A bulk donor with Rashba coupling

In effective atomic units, H = ½p² + 0.4(σ_xp_y − σ_yp_x) − 1/r, with Pauli matrices σ. Enclose E, the lowest level with J_z = L_z + σ_z/2 = 1/2 and even parity in z, in the 3D continuum.

Bounds are rounded outwards (lower ones down, upper ones up), and each ε up to which W ≥ 0 is proved is rounded down. Gaps and percentages come from the printed numbers.

Without the attraction, H₀ has the lowest band ½p² − √((0.4p_y)² + (0.4p_x)²). Its minimum is at |p| = 0.4, where the energy is E₀ = −0.4²/2 = −0.08.

Absorbing the coupling into a matrix gauge field costs at most (0.16 + 0.16)/2, so the diamagnetic inequality gives E ≥ −0.5 − 0.16 = −0.66. Giving 0.355p² to the attraction puts its lowest level in this sector, n = 1, at −0.5/0.71. Then the band of H₀ − 0.355p² starts at −0.4²/0.58 = −8/29. Together, E ≥ −0.9801. From above, the trial function e^(−λr) with nℓ, m, spin = 1s, 0, ↑ has ⟨H⟩ = 0.5λ² − λ, and λ = 1 gives E ≤ −0.5.

To prove E ≥ ε, show that H − ε has no negative eigenvalue. For a share t of the kinetic energy, write H − ε = [t(p² + λ²)/2 − 1/r] + W. The bracket is diagonal in the Sturmians, which are Coulomb functions with the common exponent λ and ⟨1/r⟩ = 1. Its entries are tλn − 1, with n = radial nodes + ℓ + 1, so only the first few are negative. If W ≥ 0, then W ≥ WP(PWP)⁻¹PW for any projector P (Aronszajn), and with P on a few Sturmians that leaves a finite matrix. For one function φ, with w = ⟨s, Wφ⟩ on each Sturmian s, the determinant changes sign, so that one negative eigenvalue is lifted, if ⟨φ, Wφ⟩ + Σw²/(tλn − 1) < 0. Sturmians left out of a table have w = 0.

Take t = 0.64, λ = 1.2 and ε = −0.687. Then the band of H₀ − 0.32p² starts at −0.4²/0.72 = −2/9. That is at least ε + tλ²/2 = −0.2262, so W ≥ 0. For the single Sturmian φ with nℓ, m, spin = 1s, 0, ↑,
  Wφ = [0.432/r − 0.033 + 0.4(σ_xp_y − σ_yp_x)]φ.
The table has each operator's element between s and φ at λ = 1. By scaling, w is their sum with the weights −0.033/1.2 = −0.0275 and 0.4, plus 0.432 for s = φ.
s (nℓ, m, spin) | overlap | σ_xp_y − σ_yp_x | w | tλn − 1 | w²/(tλn − 1)
1s, 0, ↑ | 1 | 0 | 0.4045 | −0.232 | −0.7053
2s, 0, ↑ | −√2/2 | 0 | 0.01945 | 0.536 | 7.1e-4
2p, 1, ↓ | 0 | −1 | −0.4000 | 0.536 | 0.2985
The last column and ⟨φ, Wφ⟩ = 0.4045 add up to −0.0016 < 0. That lifts the bracket's only negative entry, so E ≥ −0.687.

A mixture φ = Σ c·s does better, at t = 0.66, λ = 1.1 and ε = −0.646. Then the band of H₀ − 0.33p² starts at −0.4²/0.68 = −4/17. That covers ε + tλ²/2 = −0.2467. With ⟨X⟩ for ⟨s, Xφ⟩ at λ = 1.1,
  w = ⟨s, Wφ⟩ = 0.374·n·c + 0.041⟨1⟩ + 0.4⟨σ_xp_y − σ_yp_x⟩.
s (nℓ, m, spin) | c | ⟨1⟩ | ⟨σ_xp_y − σ_yp_x⟩ | w | tλn − 1 | w²/(tλn − 1)
1s, 0, ↑ | 20 | 18.18 | −7.000 | 5.425 | −0.274 | −107.4
2s, 0, ↑ | 0 | −11.743 | 0 | −0.4815 | 0.452 | 0.51
2p, 1, ↓ | 7 | 12.727 | −21.394 | −2.800 | 0.452 | 17.35
3s, 0, ↑ | −1 | −2.7273 | 4.0415 | 0.3828 | 1.178 | 0.12
3p, 1, ↓ | 0 | −6.364 | 0 | −0.2609 | 1.178 | 0.058
3d, 0, ↑ | 1 | 2.727 | −5.715 | −1.052 | 1.178 | 0.9395
4s, 0, ↑ | 0 | 1.5746 | 0 | 0.06456 | 1.904 | 0.0022
4p, 1, ↓ | 0 | 0 | 2.084 | 0.8336 | 1.904 | 0.36
4d, 0, ↑ | 0 | −1.1134 | 0 | −0.04565 | 1.904 | 0.0011
4f, 1, ↓ | 0 | 0 | −1.8974 | −0.7590 | 1.904 | 0.30
Here Σ cw = 87.47 and the last column sums to −87.76. Their total is negative, so E ≥ −0.646.

Now P takes all Sturmians with n ≤ N. The upper bound is Rayleigh–Ritz's in the same shells, with its own λ, and both are checked in interval arithmetic.
N | functions | λ | t | lower | upper | gap/binding | seconds, given λ
1 | 1 | 1.2 | 0.64 | −0.687 | −0.50 | 0.33 | 0.007
2 | 3 | 1.1 | 0.668 | −0.6458 | −0.6355 | 0.018 | 0.009
3 | 6 | 1.1 | 0.666 | −0.64297 | −0.64221 | 0.0014 | 0.009
5 | 15 | 1.1 | 0.666 | −0.64280573 | −0.6428038 | 3.4e-6 | 0.01
7 | 28 | 1.1 | 0.66 | −0.6428053712 | −0.6428053673 | 6.9e-9 | 0.009
The binding energy obeys 0.5628053673 ≤ E₀ − E ≤ 0.5628053712, and relative gaps use its lower end. The earlier lower bounds fall short of the best upper one by 3.1% (diamagnetic inequality), 60% (shared kinetic energy), 7.9% (one-function projection) and 0.57% (mixture).

Perturbation theory from −1/2 adds −0.16 (ℓ = 1) at second order. Its total, −0.6600, is below the best lower bound by 3.1% of the binding energy.

At N = 3 and λ = 1.1, a small t leaves more Sturmians with tλn < 1, and a large t makes W ≥ 0 fail sooner:
t | 1/(tλ) | W ≥ 0 is proved up to ε = | lower
0.07 | 13.0 | −0.1284 | none found
0.2 | 4.55 | −0.2210 | none found
0.4 | 2.27 | −0.3754 | −0.6445
0.666 | 1.37 | −0.6425 | −0.64297
0.83 | 1.10 | −0.9728 | −0.973

The best Ritz function's moments (uncertified), with the first trial's in brackets, are ⟨1/r⟩ ≈ 1.02 (1.00), ⟨r⟩ ≈ 1.45 (1.50), ⟨σ_xp_y − σ_yp_x⟩ ≈ −0.654 (0) and ⟨σ_z⟩ ≈ 0.636 (1.00). The weights of ℓ = 0, 1 and 2 are 0.8122, 0.1815 and 0.0059, with the rest at higher ℓ.

Varying a factor on the coupling:
factor | E₀ | binding at least | at most
0.3 | −0.0072 | 0.50700 | 0.50701
0.7 | −0.0392 | 0.53427 | 0.53428
1 | −0.08 | 0.56280 | 0.56281
1.4 | −0.1568 | 0.60536 | 0.60537

The sector's lowest level of H + g(σ_xp_y − σ_yp_x) is concave in g, and its slope is the mean ⟨σ_xp_y − σ_yp_x⟩. So the chords between lower bounds at ±g and E ≤ −0.6428053673 enclose that mean.
g | lower at g | lower at −g | mean ≥ | ≤
0.1 | −0.7140871975 | −0.5836900273 | −0.72 | −0.59
0.01 | −0.6494106776 | −0.6363212015 | −0.661 | −0.648
0.001 | −0.6434604754 | −0.6421514783 | −0.6552 | −0.6538